Temple's inequality for hard-core bosons on a graph of six sites and six bonds

The bonds ⟨ij⟩ are 1–2, 2–3, 2–4, 3–5, 4–5, 4–6. N bosons, at most one to a site, have H = Σ [V nᵢnⱼ − t(bᵢ†bⱼ + bⱼ†bᵢ)]. Enclose the lowest eigenvalue E₀ for
  (a) N = 4; t = 3 on 1–2, 4–6 and 2 elsewhere; V = 3
  (b) N = 4; t = 1 on 1–2, 4–6 and 2 elsewhere; V = 6
  (c) N = 4; t = 3; V = 4

Bounds on energies and overlaps are rounded outwards (lower ones down, upper ones up). Percentages come from the rounded numbers as printed.

(a) No off-diagonal element is positive, so by Perron–Frobenius some ground state is nonnegative and has every symmetry. Up to the site permutation (1 6)(2 4)(3 5), the amplitudes (with their weights) are ψ₁ on 111100 (2), ψ₂ on 111010 (2), ψ₃ on 111001 (2), ψ₄ on 110110 (2), ψ₅ on 110101 (1), ψ₆ on 110011 (2), ψ₇ on 101110 (2), ψ₈ on 101011 (1), ψ₉ on 011110 (1). The weight w counts the configurations that share an amplitude. H is symmetric for the squared norm Σ wψ², and ⟨H⟩ = Σ wψ(Hψ)/Σ wψ². On the amplitudes, H acts as
  (Hψ)₁ = 9ψ₁ − 2ψ₂ − 3ψ₃ − 2ψ₄
  (Hψ)₂ = −2ψ₁ + 9ψ₂ − 2ψ₇
  (Hψ)₃ = −3ψ₁ + 6ψ₃ − 4ψ₆
  (Hψ)₄ = −2ψ₁ + 9ψ₄ − 3ψ₆ − 2ψ₇
  (Hψ)₅ = 9ψ₅ − 4ψ₆
  (Hψ)₆ = −4ψ₃ − 3ψ₄ − 2ψ₅ + 3ψ₆ − 2ψ₈
  (Hψ)₇ = −2ψ₂ − 2ψ₄ + 6ψ₇ − 3ψ₈ − 3ψ₉
  (Hψ)₈ = −4ψ₆ − 6ψ₇ + 3ψ₈
  (Hψ)₉ = −6ψ₇ + 12ψ₉

Delete row and column 6. What is left maps (1, 1, 1, 1, 1, 3, 4, 2) to (2, 1, 3, 1, 9, −4, −6, 6), so none of its levels is below the smallest entry-by-entry ratio of the second vector to the first (Barta). By interlacing, the second level of these equations is at least β = −3/2. Then ⟨(H − E₀)(H − β)⟩ ≥ 0 gives E₀ ≥ ⟨H⟩ − σ²/(β − ⟨H⟩), for a state of variance σ² with ⟨H⟩ < β (Temple), while E₀ ≤ ⟨H⟩.

ψ = (1, 0, 2, 1, 1, 3, 2, 4, 1) has Hψ = (1, −6, −3, −6, −3, −12, −5, −12, 0), and
  ⟨ψ|ψ⟩ = 2 + 8 + 2 + 1 + 18 + 8 + 16 + 1 = 56
  ⟨ψ|Hψ⟩ = 2 − 12 − 12 − 3 − 72 − 20 − 48 = −165
  ⟨Hψ|Hψ⟩ = 2 + 72 + 18 + 72 + 9 + 288 + 50 + 144 = 655
So ⟨H⟩ = −165/56 ≤ −2.9464 and σ² = 655/56 − (165/56)² ≈ 3.0150. In terms of the three sums, Temple's bound is (β⟨ψ|Hψ⟩ − ⟨Hψ|Hψ⟩)/(β⟨ψ|ψ⟩ − ⟨ψ|Hψ⟩), so E₀ ≥ [−(3/2)·(−165) − 655]/[−(3/2)·56 + 165] = −815/162 ≥ −5.0309.

ψ = (3, 2, 7, 5, 4, 13, 8, 16, 3) has Hψ = (−8, −4, −19, −16, −16, −44, −23, −52, −12), and
  ⟨ψ|ψ⟩ = 18 + 8 + 98 + 50 + 16 + 338 + 128 + 256 + 9 = 921
  ⟨ψ|Hψ⟩ = −48 − 16 − 266 − 160 − 64 − 1144 − 368 − 832 − 36 = −2934
  ⟨Hψ|Hψ⟩ = 128 + 32 + 722 + 512 + 256 + 3872 + 1058 + 2704 + 144 = 9428
So ⟨H⟩ = −2934/921 = −978/307 ≤ −3.1856 and σ² = 9428/921 − (2934/921)² ≈ 0.0882. Then E₀ ≥ [−(3/2)·(−2934) − 9428]/[−(3/2)·921 + 2934] ≥ −3.2381. This state's squared overlap with the ground state is at least (β − ⟨H⟩)/(β − E₀) (Eckart), and so by the lower bound at least 0.969.

Hence −3.2381 ≤ E₀ ≤ −3.1856, a gap of 0.85% of the trial energy's depth below the best unsymmetrized configuration (at 3). Numerically (uncertified) E₀ ≈ −3.1952, so the lower bound has 82% of the slack.

(b) Now
  (Hψ)₁ = 18ψ₁ − 2ψ₂ − ψ₃ − 2ψ₄
  (Hψ)₂ = −2ψ₁ + 18ψ₂ − 2ψ₇
  (Hψ)₃ = −ψ₁ + 12ψ₃ − 4ψ₆
  (Hψ)₄ = −2ψ₁ + 18ψ₄ − ψ₆ − 2ψ₇
  (Hψ)₅ = 18ψ₅ − 4ψ₆
  (Hψ)₆ = −4ψ₃ − ψ₄ − 2ψ₅ + 6ψ₆ − 2ψ₈
  (Hψ)₇ = −2ψ₂ − 2ψ₄ + 12ψ₇ − ψ₈ − ψ₉
  (Hψ)₈ = −4ψ₆ − 2ψ₇ + 6ψ₈
  (Hψ)₉ = −2ψ₇ + 24ψ₉

Delete row and column 6. What is left maps (1, 1, 1, 1, 1, 2, 5, 1) to (13, 12, 11, 12, 18, 14, 26, 20), so β = 26/5.

ψ = (0, 0, 1, 0, 1, 3, 0, 3, 0) has Hψ = (−1, 0, 0, −3, 6, 6, −3, 6, 0), and
  ⟨ψ|ψ⟩ = 2 + 1 + 18 + 9 = 30
  ⟨ψ|Hψ⟩ = 6 + 36 + 18 = 60
  ⟨Hψ|Hψ⟩ = 2 + 18 + 36 + 72 + 18 + 36 = 182
So ⟨H⟩ = 60/30 = 2 and σ² = 182/30 − (60/30)² ≈ 2.0667. Then E₀ ≥ [(26/5)·60 − 182]/[(26/5)·30 − 60] = 65/48 ≥ 1.3541.

ψ = (1, 0, 6, 1, 4, 16, 2, 16, 0) has Hψ = (10, −6, 7, −4, 8, 31, 6, 28, −4), and
  ⟨ψ|ψ⟩ = 2 + 72 + 2 + 16 + 512 + 8 + 256 = 868
  ⟨ψ|Hψ⟩ = 20 + 84 − 8 + 32 + 992 + 24 + 448 = 1592
  ⟨Hψ|Hψ⟩ = 200 + 72 + 98 + 32 + 64 + 1922 + 72 + 784 + 16 = 3260
So ⟨H⟩ = 1592/868 = 398/217 ≤ 1.8342 and σ² = 3260/868 − (1592/868)² ≈ 0.3918. Then E₀ ≥ [(26/5)·1592 − 3260]/[(26/5)·868 − 1592] = 6273/3652 ≥ 1.7176. This state's squared overlap with the ground state is at least 0.966.

Hence 1.7176 ≤ E₀ ≤ 1.8342, a gap of 2.8% of the trial energy's depth below the best unsymmetrized configuration (at 6). Numerically E₀ ≈ 1.8135, so the lower bound has 82% of the slack.

(c) Now
  (Hψ)₁ = 12ψ₁ − 3ψ₂ − 3ψ₃ − 3ψ₄
  (Hψ)₂ = −3ψ₁ + 12ψ₂ − 3ψ₇
  (Hψ)₃ = −3ψ₁ + 8ψ₃ − 6ψ₆
  (Hψ)₄ = −3ψ₁ + 12ψ₄ − 3ψ₆ − 3ψ₇
  (Hψ)₅ = 12ψ₅ − 6ψ₆
  (Hψ)₆ = −6ψ₃ − 3ψ₄ − 3ψ₅ + 4ψ₆ − 3ψ₈
  (Hψ)₇ = −3ψ₂ − 3ψ₄ + 8ψ₇ − 3ψ₈ − 3ψ₉
  (Hψ)₈ = −6ψ₆ − 6ψ₇ + 4ψ₈
  (Hψ)₉ = −6ψ₇ + 16ψ₉

Delete row and column 6. What is left maps (1, 1, 1, 1, 1, 3, 4, 2) to (3, 0, 5, 0, 12, 0, −2, 14), so β = −1/2.

ψ = (1, 0, 2, 1, 1, 4, 1, 4, 0) has Hψ = (3, −6, −11, −6, −12, −14, −7, −14, −6), and
  ⟨ψ|ψ⟩ = 2 + 8 + 2 + 1 + 32 + 2 + 16 = 63
  ⟨ψ|Hψ⟩ = 6 − 44 − 12 − 12 − 112 − 14 − 56 = −244
  ⟨Hψ|Hψ⟩ = 18 + 72 + 242 + 72 + 144 + 392 + 98 + 196 + 36 = 1270
So ⟨H⟩ = −244/63 ≤ −3.8730 and σ² = 1270/63 − (244/63)² ≈ 5.1585. Then E₀ ≥ [−(1/2)·(−244) − 1270]/[−(1/2)·63 + 244] = −2296/425 ≥ −5.4024.

ψ = (2, 1, 6, 3, 4, 11, 4, 11, 1) has Hψ = (−6, −6, −24, −15, −18, −46, −16, −46, −8), and
  ⟨ψ|ψ⟩ = 8 + 2 + 72 + 18 + 16 + 242 + 32 + 121 + 1 = 512
  ⟨ψ|Hψ⟩ = −24 − 12 − 288 − 90 − 72 − 1012 − 128 − 506 − 8 = −2140
  ⟨Hψ|Hψ⟩ = 72 + 72 + 1152 + 450 + 324 + 4232 + 512 + 2116 + 64 = 8994
So ⟨H⟩ = −2140/512 = −535/128 ≤ −4.1796 and σ² = 8994/512 − (2140/512)² ≈ 0.0966. Then E₀ ≥ [−(1/2)·(−2140) − 8994]/[−(1/2)·512 + 2140] = −1981/471 ≥ −4.2060. This state's squared overlap with the ground state is at least 0.992.

Hence −4.2060 ≤ E₀ ≤ −4.1796, a gap of 0.32% of the trial energy's depth below the best unsymmetrized configuration (at 4). Numerically E₀ ≈ −4.1850, so the lower bound has 80% of the slack.